Quantum free energy of a crystal with the simple cubic structure at T = 1/4

An infinite crystal has lattice vectors (1, 0, 0), (0, 1, 0) and (0, 0, 1), with A of mass 1 at (0, 0, 0). Each pair along a unit vector n has energy ½κ(n·(u − u′))² in its displacements, with κ = 4 at distance 1, κ = 2 at distance √2 and κ = 1 at distance √3. With ħ and Boltzmann's constant 1, bound W, the excess of the quantum over the classical free energy per mode.

Bounds are rounded outwards (lower ones down, upper ones up), and the gaps between them come from the printed numbers.

W is the mean of g = T ln(sinh y/y), y = 2√x, over the eigenvalues x = ω² of D, the matrix of force constants. As a sum of T ln(1 + x/ν²) over Matsubara frequencies ν, g(x) has derivatives of alternating sign. Since (a − b)² ≤ 2a² + 2b² for each spring, x is at most twice the highest ω² of one atom with the rest clamped, so x ≤ 112/3.

Each site has six springs of 4, twelve springs of 2 and eight springs of 1, so its own block of D has eigenvalues 56/3, 56/3, 56/3 and it adds to tr D² 3×(56/3)² + 6×16 + 12×4 + 8×1 = 3592/3.

For k = 0, 1, …, the moments mₖ = ⟨xᵏ⟩ begin 1, 56/3, 3592/9, 252656/27, 6346984/27, 1513075936/243. The means of (112/3 − x)xᵏ begin 56/3, 2680/9, 149648/27, 9256520/81, 619510688/243.

A Gauss, Radau or Lobatto rule replaces the spectrum by a few weighted nodes with the same moments up to order K, fixing none, one or both ends of x's range as nodes. The others are the roots of a polynomial that is orthogonal under the weight which vanishes at those ends. The rule integrates a Hermite interpolant of g, whose remainder has one sign, so rules with a node at 0 give lower bounds and the others upper bounds.
K = 1: Lobatto gives (1/2) g(0) + (1/2) g(112/3), so W ≥ 1.127.
   Gauss gives g(56/3), so W ≤ 1.448.
K = 2: Radau gives (57/449) g(0) + (392/449) g(449/21), so W ≥ 1.381.
   Radau gives (392/449) g(335/21) + (57/449) g(112/3) ≈ 1.1387 + 0.2864, so W ≤ 1.426.
K = 3: Lobatto gives 0.07147 g(0) + 0.85460 g(18.613) + 0.07393 g(112/3) ≈ 0 + 1.2350 + 0.1668, so W ≥ 1.401.
   Gauss, from the roots of 171x² − 6438x + 51928, gives 0.5111 g(11.70) + 0.4889 g(25.94) ≈ 0.540 + 0.877, so W ≤ 1.417.
K = 4: Radau, from the roots of 175257x² − 7441545x + 71250707, gives 0.03212 g(0) + 0.62549 g(14.584) + 0.34239 g(27.877) ≈ 0 + 0.7680 + 0.6428, so W ≥ 1.4108.
   Radau, from the roots of 168453x² − 5498835x + 37702339, gives 0.35811 g(9.7964) + 0.607824 g(22.847) + 0.0340615 g(112/3) ≈ 0.3342 + 1.0043 + 0.0768, so W ≤ 1.4153.

Gaps are relative to the last row's midpoint, W ≈ 1.41, and some odd K are skipped.
K | W ≥ | W ≤ | gap/W
5 | 1.4123 | 1.4144 | 0.15%
6 | 1.41325 | 1.41413 | 0.062%
7 | 1.41355 | 1.41398 | 0.030%
8 | 1.41371 | 1.41392 | 0.015%
10 | 1.413815 | 1.413868 | 0.0038%
12 | 1.413838 | 1.413854 | 0.0011%
These rules and 12 exact moments took 0.2 s. The Wigner–Kirkwood series begins 28/9 − 3592/405 + 4042496/76545 − 7253696/18225 ≈ −351.0, with growing terms. At K = 8, knowing only x ≤ 224/3 gives W ≤ 1.41396, and having no ceiling W ≤ 1.41398, which multiply the gap by 1.2 and 1.3.

The derivatives of √x alternate too, so the K = 12 rules put the zero-point energy per mode at 2.11347 ≤ ⟨ω⟩/2 ≤ 2.11414.